Density-matrix bounds for quartet BC as its bond stretches, (7e, 8o)

The bond length is set to r = 1.3, 1.48, 1.8, 2.1, 2.5, 3 and 3.7 Å. At each point H is the Coulomb Hamiltonian of 7 electrons in the 8 natural orbitals of a ⁴A₂ CASSCF/def2-SVP solution, with 2 inner orbitals (2 a₁) kept full. This finite model is defined by its integrals in double precision, and its lower bounds say nothing about the continuum.

Orbitals at 1.48 Å (C2v labels; main atomic weights):
1 (a₁): σ; C 2s 51%, B 2s 23%
2 (a₁): mixed σ; C 2p 43%, B 2s 26%, C 2s 26%
3 (a₁): mixed σ; B 2p 40%, B 2s 31%
4 (b₁), 5 (b₂): π; C 2p 61%, B 2p 39%
6 (b₁), 7 (b₂): π*; B 2p 61%, C 2p 38%
8 (a₁): σ*; B 2p 34%, C 2p 24%, B 2s 18%

E(r) is H's lowest quartet eigenvalue, in millihartree (mEh) from −62.247 hartree. The correlation energy will mean its depth below Φ, the high-spin determinant of these orbitals with most weight in that state. How do the lower bounds hold up along this path, and what do they prove about its shape?

Energy bounds are rounded outwards (lower ones down, upper ones up). The gaps and percentages that follow come from the printed numbers.

⟨H⟩ is linear in the one- and two-electron density matrices (the moments), so its minimum under conditions that every state obeys is a lower bound, here certified in interval arithmetic. The minimizing moments are called the optimum. With annihilators a, occupations n = a†a and their total N, ⟨B†B⟩ ≥ 0 for any linear combination B of monomials aa (D), a†a† (Q) or a†a (G). For aaa (T1) or a†aa (T2), the three-electron terms cancel in ⟨B†B + BB†⟩ ≥ 0. With S_z = S = 3/2, the sum rules are ⟨X(N↑ − 5)⟩ = ⟨X(N↓ − 2)⟩ = ⟨XS₊⟩ = 0 for X = 1 or a†a.

Full CI gives the trial state Ψ (⁴A₂), which is numerically exact, so the gaps below are the lower bounds' own slack.
r | natural occupations | weight of Φ | correlation energy | E ≤
1.3 Å | 1.98 1.93 1.01 0.99 0.99 0.04 0.04 0.01 | 0.93 | 69.6 | −57.522
1.48 Å | 1.98 1.90 1.03 0.97 0.97 0.06 0.06 0.02 | 0.89 | 93.0 | −93.330
1.8 Å | 1.97 1.86 1.04 0.97 0.97 0.08 0.08 0.04 | 0.86 | 108 | −68.901
2.1 Å | 1.96 1.87 1.01 0.96 0.96 0.09 0.09 0.06 | 0.85 | 104 | −27.170
2.5 Å | 1.95 1.88 0.95 0.94 0.94 0.12 0.11 0.11 | 0.82 | 105 | 16.801
3 Å | 1.95 1.89 0.89 0.89 0.83 0.23 0.16 0.16 | 0.73 | 99.4 | 44.654
3.7 Å | 1.95 1.89 1.00 1.00 1.00 0.06 0.06 0.05 | 0.92 | 54.1 | 53.500

Lower bounds, with each gap as a share of the correlation energy:
r | DQ | DQG | DQG+T1 | DQG+T1+T2
1.3 Å | −513 (654%) | −74.23 (24%) | −65.59 (12%) | −57.989 (0.67%)
1.48 Å | −674 (624%) | −107.23 (15%) | −100.11 (7.3%) | −93.980 (0.70%)
1.8 Å | −854 (727%) | −85.61 (15%) | −78.32 (8.7%) | −70.024 (1.0%)
2.1 Å | −958 (895%) | −45.77 (18%) | −37.44 (9.9%) | −28.512 (1.3%)
2.5 Å | −1060 (1026%) | −2.81 (19%) | 7.10 (9.2%) | 15.329 (1.4%)
3 Å | −1167 (1219%) | 27.43 (17%) | 37.15 (7.5%) | 43.447 (1.2%)
3.7 Å | −1347 (2589%) | 46.56 (13%) | 52.649 (1.6%) | 53.451 (0.091%)
mean seconds | 0.6 | 1.1 | 1.8 | 14

Next is the DQG optimum, uncertified. An eigenvalue is the least value of a condition's mean square over B with coefficients of norm 1 (– if above −10⁻⁵). At 1.3 Å and 3 Å another quartet is so close that the optimum may resemble a mixture of states.
r | DQG gap | largest difference from Ψ's occupations | T1 eigenvalue | T2 eigenvalue | gap closed by T1
1.3 Å | 16.708 | 0.46 | −0.0091 | −0.015 | 52%
1.48 Å | 13.90 | 0.11 | −0.015 | −0.017 | 51%
1.8 Å | 16.709 | 0.062 | −0.016 | −0.023 | 44%
2.1 Å | 18.60 | 0.067 | −0.023 | −0.030 | 45%
2.5 Å | 19.611 | 0.083 | −0.036 | −0.042 | 51%
3 Å | 17.224 | 0.092 | −0.033 | −0.048 | 56%
3.7 Å | 6.94 | 0.21 | −0.031 | −0.041 | 88%

At 1.48 Å, Ψ has the leading weights |22111000⟩ 0.892, |21210010⟩ 0.023, |21201100⟩ 0.023 (digits are occupations of that point's natural orbitals, in order). The DQG optimum violates T1, for example on orbitals 1 [σ], 4, 5 [π] and 6, 7 [π*]. Take B₁ = a₅↑a₄↑a₁↓ and B₂ = a₇↑a₆↑a₁↓ (braces are anticommutators).
rounded mean of | Ψ | DQG
{B₁†, B₁} = n₁↓n₄↑n₅↑ + (1−n₁↓)(1−n₄↑)(1−n₅↑) = 1 − n₁↓ − n₄↑ − n₅↑ + n₁↓n₄↑ + n₁↓n₅↑ + n₄↑n₅↑ | 0.923 | 0.911
{B₂†, B₂} = n₁↓n₆↑n₇↑ + (1−n₁↓)(1−n₆↑)(1−n₇↑) | 0.013 | −0.003
{B₁†, B₂} = [n₁↓ + (1−n₁↓)]a†₄↑a†₅↑a₇↑a₆↑ = a†₄↑a†₅↑a₇↑a₆↑ | 0.076 | 0.085
The last column's −0.003 for B₂ is already impossible, and the cross term makes it worse. For B = B₁ − 7B₂, ⟨B†B + BB†⟩ = 0.911 − 49×0.003 − 14×0.085 = −0.426, against 0.496 in Ψ. Alone, this 2×2 block gives E ≥ −106.97, closing 1.9% of the gap.

That optimum also violates T2, for example on orbitals 1 [σ], 2 [mixed σ] and 6 [π*]. Take B₁ = a†₆↓a₂↓a₁↓ and B₂ = a†₂↑a₆↑a₁↓.
rounded mean of | Ψ | DQG
{B₁†, B₁} = n₁↓n₂↓(1−n₆↓) + (1−n₁↓)(1−n₂↓)n₆↓ = n₆↓ + n₁↓n₂↓ − n₁↓n₆↓ − n₂↓n₆↓ | 0.9034 | 0.8109
{B₂†, B₂} = n₁↓(1−n₂↑)n₆↑ + (1−n₁↓)n₂↑(1−n₆↑) | 0.0131 | 0.0025
{B₁†, B₂} = [n₁↓ + (1−n₁↓)]a†₂↑a†₂↓a₆↓a₆↑ = a†₂↑a†₂↓a₆↓a₆↑ | −0.0721 | −0.0699
In the last column the cross term's size exceeds the Cauchy–Schwarz limit √(0.8109×0.0025) = 0.0450. For B = B₁ + 8B₂, ⟨B†B + BB†⟩ = 0.8109 + 64×0.0025 − 16×0.0699 = −0.1475, against 0.5882 in Ψ. Alone, this 2×2 block gives E ≥ −107.20, closing 0.2% of the gap.

At 2.5 Å, where the DQG gap is largest in mEh, Ψ has the leading weights |22111000⟩ 0.818, |22001110⟩ 0.027, |22010101⟩ 0.027. The DQG optimum violates T1, for example on orbitals 2 [σ*], 3 [σ] and 6 [σ*]. Take B₁ = a₆↓a₆↑a₃↑ and B₂ = a₆↑a₃↑a₂↓.
rounded mean of | Ψ | DQG
{B₁†, B₁} = n₃↑n₆↑n₆↓ + (1−n₃↑)(1−n₆↑)(1−n₆↓) = 1 − n₃↑ − n₆↑ − n₆↓ + n₃↑n₆↑ + n₃↑n₆↓ + n₆↑n₆↓ | 0.012 | 0.029
{B₂†, B₂} = n₂↓n₃↑n₆↑ + (1−n₂↓)(1−n₃↑)(1−n₆↑) | 0.016 | 0.000
{B₁†, B₂} = [n₃↑n₆↑ − (1−n₃↑)(1−n₆↑)]a†₆↓a₂↓ = −(1 − n₃↑ − n₆↑)a†₆↓a₂↓ | 0.003 | 0.017
In the last column B₂ has a mean square of about zero, which by Cauchy–Schwarz leaves no room for such a cross term. For B = B₁ − 2B₂, ⟨B†B + BB†⟩ = 0.029 + 4×0.000 − 4×0.017 = −0.039, against 0.064 in Ψ. Alone, this 2×2 block gives E ≥ −2.78, closing 0.2% of the gap.

That optimum also violates T2, for example on orbitals 1 [σ], 4 [π] and 7 [π*]. Take B₁ = a†₁↑a₄↑a₁↓ and B₂ = a†₁↑a₇↑a₁↓.
rounded mean of | Ψ | DQG
{B₁†, B₁} = (1−n₁↑)n₁↓n₄↑ + n₁↑(1−n₁↓)(1−n₄↑) = n₁↑ − n₁↑n₁↓ − n₁↑n₄↑ + n₁↓n₄↑ | 0.0119 | 0.0179
{B₂†, B₂} = (1−n₁↑)n₁↓n₇↑ + n₁↑(1−n₁↓)(1−n₇↑) | 0.0223 | 0.0090
{B₁†, B₂} = [(1−n₁↑)n₁↓ − n₁↑(1−n₁↓)]a†₄↑a₇↑ = −(n₁↑ − n₁↓)a†₄↑a₇↑ | 0.0051 | 0.0165
In the last column the cross term's size exceeds the Cauchy–Schwarz limit √(0.0179×0.0090) = 0.0127. For B = B₁ − B₂, ⟨B†B + BB†⟩ = 0.0179 + 0.0090 − 2×0.0165 = −0.0061, against 0.0240 in Ψ. Alone, this 2×2 block gains next to nothing.

At 3.7 Å, Ψ has the leading weights |22111000⟩ 0.918, |20111200⟩ 0.028, |20111020⟩ 0.028. The DQG optimum violates T1, for example on orbitals 1 [C 2sσ], 4 [C 2pπ] and 8 [C 2pσ]. Take B₁ = a₈↑a₄↓a₁↓ and B₂ = a₈↓a₄↑a₁↓.
rounded mean of | Ψ | DQG
{B₁†, B₁} = n₁↓n₄↓n₈↑ + (1−n₁↓)(1−n₄↓)(1−n₈↑) = 1 − n₁↓ − n₄↓ − n₈↑ + n₁↓n₄↓ + n₁↓n₈↑ + n₄↓n₈↑ | 0.000 | 0.008
{B₂†, B₂} = n₁↓n₄↑n₈↓ + (1−n₁↓)(1−n₄↑)(1−n₈↓) | 0.000 | −0.003
{B₁†, B₂} = [n₁↓ + (1−n₁↓)]a†₄↓a†₈↑a₈↓a₄↑ = a†₄↓a†₈↑a₈↓a₄↑ | 0.000 | 0.012
The last column's −0.003 for B₂ is already impossible, and the cross term makes it worse. For B = B₁ − B₂, ⟨B†B + BB†⟩ = 0.008 − 0.003 − 2×0.012 = −0.019, against 0.000 in Ψ. Alone, this 2×2 block, the better of two tried, gives E ≥ 46.89, closing 4.8% of the gap.

One point's lower bound and another's upper bound enclose E(3.7 Å) − E(1.48 Å), which the trial energies put at 146.83.
conditions | at least | at most | width over that
DQG | 46.56 − (−93.330) = 139.89 | 53.500 − (−107.23) = 160.73 | 14%
DQG+T1 | 52.649 − (−93.330) = 145.979 | 53.500 − (−100.11) = 153.61 | 5.2%
DQG+T1+T2 | 53.451 − (−93.330) = 146.781 | 53.500 − (−93.980) = 147.48 | 0.48%
DQG proves that 1.48 Å is the lowest of these points in this orbital space, whereas DQ cannot rule out 1.3 Å, 1.8 Å, 2.1 Å, 2.5 Å, 3 Å or 3.7 Å.